A ladder of bounds on the lowest ¹A′, ³A′ and ³A″ levels of LiH₂³⁺ (isosceles triangle with apex angle 120°, R = 2.5 bohr)

Two electrons move in the continuum around fixed nuclei: Li and H(2) are each a distance R from H(1), at an angle of 120°, where R = 2.5. In atomic units Ĥ = h₁ + h₂ + 1/r₁₂, with h = −∇²/2 − 3/r_Li − 1/r_H(1) − 1/r_H(2). Energies omit the nuclear repulsion, 1/2.5 + 3/2.5 + 3/4.33 ≈ 2.293. The point group is Cs, with Li at (1.32, 0, 0), H(1) at (−1.04, −0.82, 0) and H(2) at (−2.93, 0.82, 0). In each of the sectors ¹A′ (totally symmetric), ³A′ and ³A″ (transforming like z), the levels are E₀ ≤ E₁ ≤ …, with each multiplet counted once. Enclose E₀.

Bounds are rounded outwards (lower ones and ρ down, upper ones up). Percentage gaps come from the printed numbers.

The simplest bound unites the centres. With the hydrogen-like g_A = −∇²/2 − 5/r_A, h = (3/5)g_Li + (1/5)g_H(1) + (1/5)g_H(2), so dropping the repulsion and filling each g's shells gives at least −25 for singlets (1s²) and −15.625 for triplets (1s 2s). The states of h below −0.717 are counted by the eigenvalues above 1 of its Birman–Schwinger kernel. Expanding that in 1950 Sturmians, with a bound on the rest, shows that eigenvalue number 22 is at most 0.982, so there are only 21: 15×a′ + 6×a″. Gaussian orbitals |i⟩ approximate those, and 2×a″ + 7×a′ more allow for correlation. Bounds on their residuals prove h ≥ Σ eᵢ|i⟩⟨i| − 0.717(1 − P), where P projects on all 30. These are the main ones used below, with their radius about the centre of charge, their mean inverse distance from each kind of centre (which shows where they sit) and their e:

orbital | √⟨r²⟩ | ⟨1/r_Li⟩ | ⟨1/r_H(1)⟩ | ⟨1/r_H(2)⟩ | e
1a′ | 1.43 | 3.00 | 0.40 | 0.23 | −5.138
2a′ | 1.59 | 0.58 | 0.99 | 0.38 | −2.175
3a′ | 2.08 | 0.72 | 0.41 | 0.28 | −1.747
1a″ | 2.05 | 0.76 | 0.40 | 0.24 | −1.732
4a′ | 2.7 | 0.55 | 0.46 | 0.63 | −1.611
5a′ | 2.7 | 0.71 | 0.35 | 0.33 | −1.599
2a″ | 2.8 | 0.40 | 0.46 | 0.34 | −1.191
3a″ | 3.2 | 0.37 | 0.33 | 0.25 | −1.014
4a″ | 4.1 | 0.37 | 0.27 | 0.19 | −0.911

¹A′ has 22·23/2 (a′⊗a′) + 8·9/2 (a″⊗a″) = 289 configurations. ³A′ has 22·21/2 (a′⊗a′) + 8·7/2 (a″⊗a″) = 259 configurations. ³A″ has 22·8 (a′⊗a″) = 176 configurations. Without repulsion a configuration has its bare energy, the sum of its e. A state with an electron outside P is only known to lie above −5.138 − 0.717 = −5.855, a ceiling on every bound from these orbitals. Bazley's projection restores part of the repulsion: by Cauchy–Schwarz, 1/r₁₂ is at least the operator that is (Q r₁₂ Q)⁻¹ on a set Q of configurations and 0 elsewhere, so that replacement lowers every level.

Alone in Q, a configuration is lifted by 1/⟨r₁₂⟩, which is less than its true ⟨1/r₁₂⟩, while the others stay at their bare energies. The lowest few are:

sector | configuration | bare | ⟨r₁₂⟩ | bare + 1/⟨r₁₂⟩ | ⟨1/r₁₂⟩
¹A′ | (1a′)² | −5.138 − 5.138 = −10.276 | 0.7291 | −8.90 | 1.88
¹A′ | 1a′ 2a′ | −5.138 − 2.175 = −7.313 | 2.241 | −6.87 | 0.577
¹A′ | 1a′ 3a′ | −5.138 − 1.747 = −6.885 | 1.807 | −6.33 | 0.752
¹A′ | 1a′ 4a′ | −5.138 − 1.611 = −6.749 | 2.842 | −6.40 | 0.565
³A′ | 1a′ 2a′ | −5.138 − 2.175 = −7.313 | 2.279 | −6.87 | 0.517
³A′ | 1a′ 3a′ | −5.138 − 1.747 = −6.885 | 1.892 | −6.36 | 0.656
³A′ | 1a′ 4a′ | −5.138 − 1.611 = −6.749 | 2.897 | −6.40 | 0.497
³A′ | 1a′ 5a′ | −5.138 − 1.599 = −6.737 | 2.292 | −6.30 | 0.548
³A″ | 1a′ 1a″ | −5.138 − 1.732 = −6.870 | 1.773 | −6.31 | 0.683
³A″ | 1a′ 2a″ | −5.138 − 1.191 = −6.329 | 3.175 | −6.01 | 0.385
³A″ | 1a′ 3a″ | −5.138 − 1.014 = −6.152 | 3.117 | −5.83 | 0.372
³A″ | 1a′ 4a″ | −5.138 − 0.911 = −6.049 | 3.546 | −5.77 | 0.354

With Q made of all configurations of the lowest orbitals (34 s in all), each sector's first two levels are bounded as follows:

orbitals | size of Q in ¹A′ | E₀ ≥ | E₁ ≥ | size of Q in ³A′ | E₀ ≥ | E₁ ≥ | size of Q in ³A″ | E₀ ≥ | E₁ ≥
1 | 1 | −8.905 | −7.313 | 0 | −7.313 | −6.885 | 0 | −6.870 | −6.329
2 | 3 | −8.897 | −6.885 | 1 | −6.885 | −6.875 | 0 | −6.870 | −6.329
3 | 6 | −8.895 | −6.860 | 3 | −6.875 | −6.749 | 0 | −6.870 | −6.329
4 | 7 | −8.894 | −6.860 | 3 | −6.875 | −6.749 | 3 | −6.329 | −6.306
6 | 16 | −8.865 | −6.850 | 10 | −6.866 | −6.535 | 5 | −6.329 | −6.303
9 | 31 | −8.861 | −6.847 | 22 | −6.862 | −6.447 | 14 | −6.303 | −6.152
13 | 61 | −8.855 | −6.843 | 48 | −6.859 | −6.442 | 30 | −6.303 | −6.049
21 | 141 | −8.847 | −6.842 | 120 | −6.858 | −6.440 | 90 | −6.294 | −5.985
25 | 199 | −8.826 | −6.836 | 174 | −6.854 | −6.437 | 126 | −6.288 | −5.977
30 | 289 | −8.701 | −6.829 | 259 | −6.849 | −6.433 | 176 | −6.275 | −5.975

For a normalized ψ of K symmetrized correlated Gaussians, λ = ⟨Ĥ⟩ is an upper bound and r = (Ĥ − λ)ψ is the residual. If λ < ρ ≤ E₁, then (Ĥ − E₀)(Ĥ − ρ) ≥ 0, which gives Temple's E₀ ≥ λ − ‖r‖²/(ρ − λ). Even with half its kinetic energy, h is certified to stay above −10.9. So with T the electrons' kinetic energy and any s > 0, Ĥ + c ≥ (T + s)/2 for c = 21.8 + s/2. Dividing the product by Ĥ + c discounts the residual's short wavelengths, and gives the weighted bound E₀ ≥ λ − μ(ρ + c)/(ρ − λ) for a certified μ ≥ 2⟨r|(T + s)⁻¹|r⟩. Both norms are rounded up far enough to cover the rounding of λ.

¹A′ has ρ = −6.829, s = 5 and c = 24.3:

K | λ | ‖r‖² | μ | Temple's bound | weighted bound | seconds
2 | −8.354 | 35.9 | 0.395 | −31.9 | −12.880 | 0.04
4 | −8.500 | 23.0 | 0.107 | −22.3 | −9.619 | 0.08
8 | −8.540 | 12.3 | 0.0155 | −15.73 | −8.699 | 0.2
16 | −8.5459 | 5.43 | 0.00176 | −11.71 | −8.5639 | 0.3
32 | −8.54660 | 2.08 | 0.000191 | −9.76 | −8.54855 | 0.9
64 | −8.546675 | 0.701 | 1.10×10⁻⁵ | −8.955 | −8.546787 | 2.2
128 | −8.5466791 | 0.387 | 1.27×10⁻⁶ | −8.772 | −8.5466921 | 6.4

In the last row ρ − λ = 1.7176791, so the weighted bound subtracts 1.27×10⁻⁶·17.471/1.7176791 ≤ 0.0000130.

³A′ has ρ = −6.433, s = 5 and c = 24.3:

K | λ | ‖r‖² | μ | Temple's bound | weighted bound | seconds
4 | −6.766 | 16.9 | 0.0962 | −57.6 | −11.928 | 0.05
8 | −6.806 | 11.4 | 0.0443 | −37.4 | −8.929 | 0.1
16 | −6.829 | 7.55 | 0.0161 | −25.9 | −7.556 | 0.2
32 | −6.836 | 3.46 | 0.00267 | −15.43 | −6.955 | 0.6
64 | −6.8380 | 1.49 | 0.000322 | −10.52 | −6.8523 | 1.9
128 | −6.83814 | 0.587 | 3.47×10⁻⁵ | −8.29 | −6.83968 | 5.6
256 | −6.838154 | 0.375 | 5.32×10⁻⁶ | −7.764 | −6.838389 | 22

In the last row ρ − λ = 0.405154, so the weighted bound subtracts 5.32×10⁻⁶·17.867/0.405154 ≤ 0.000235.

³A″ has ρ = −5.975, s = 5 and c = 24.3:

K | λ | ‖r‖² | μ | Temple's bound | weighted bound | seconds
4 | −6.202 | 16.5 | 0.0873 | −78.9 | −13.250 | 0.09
8 | −6.243 | 8.83 | 0.0207 | −39.2 | −7.659 | 0.2
16 | −6.256 | 4.33 | 0.00469 | −21.7 | −6.562 | 0.4
32 | −6.2591 | 2.41 | 0.000847 | −14.75 | −6.3138 | 1.1
64 | −6.2595 | 1.03 | 0.000183 | −9.88 | −6.2713 | 2.9
128 | −6.25960 | 0.438 | 4.33×10⁻⁵ | −7.80 | −6.26239 | 9.6
256 | −6.259622 | 0.387 | 1.34×10⁻⁵ | −7.62 | −6.260485 | 35

In the last row ρ − λ = 0.284622, so the weighted bound subtracts 1.34×10⁻⁵·18.325/0.284622 ≤ 0.000863.

Here are the lower bounds together. In brackets is each one's gap to the best upper bound, relative to the ionization energy (the ion's ground energy, from a separate trial function, less this level's upper bound: −5.132 + 8.546 = 3.414 for ¹A′, −5.132 + 6.838 = 1.706 for ³A′, −5.132 + 6.259 = 1.127 for ³A″).

method | ¹A′ | ³A′ | ³A″
united centres | −25 (482%) | −15.625 (515%) | −15.625 (831%)
bare | −10.276 (51%) | −7.313 (28%) | −6.870 (54%)
Bazley, one configuration | −8.905 (10%) | −6.885 (2.7%) | −6.329 (6.2%)
Bazley, 30 orbitals | −8.701 (4.5%) | −6.849 (0.64%) | −6.275 (1.4%)
Temple | −8.772 (6.6%) | −7.764 (54%) | −7.62 (121%)
weighted | −8.5466921 (0.00038%) | −6.838389 (0.014%) | −6.260485 (0.077%)
E₀ ∈ | [−8.5466921, −8.5466791] | [−6.838389, −6.838154] | [−6.260485, −6.259622]

³A′ − ¹A′ is in [1.7082901, 1.7085381], and the first row whose bound on ³A′ proves that order is "bare". ³A″ − ¹A′ is in [2.2861941, 2.2870701], and the first row whose bound on ³A″ proves that order is "bare". Adding at least 2.292 for the centres puts ¹A′ above −6.255, at least 0.967 above separated ground-state Li⁺ + H⁺ + H⁺ (at most −(3 − 5/16)² ≤ −7.222, by a screened 1s² trial function). Adding at least 2.292 for the centres puts ³A′ above −4.547, at least 0.453 above separated ground-state Li²⁺ + H + H⁺ (−9/2 − 1/2 = −5). The lowest triplet is ³A′, as the same methods give ³A″ ≥ −6.260485. The last trial functions have these means, which are not bounds (Σ runs over the electrons, and equivalent centres are averaged):

state | kinetic energy | r₁₂ | 1/r₁₂ | Σ1/r_Li | Σ1/r_H(1) | Σ1/r_H(2)
¹A′ | 7.263 | 0.865 | 1.564 | 5.367 | 0.808 | 0.464
³A′ | 5.201 | 2.70 | 0.423 | 3.445 | 1.433 | 0.693
³A″ | 5.120 | 2.35 | 0.519 | 3.530 | 0.816 | 0.493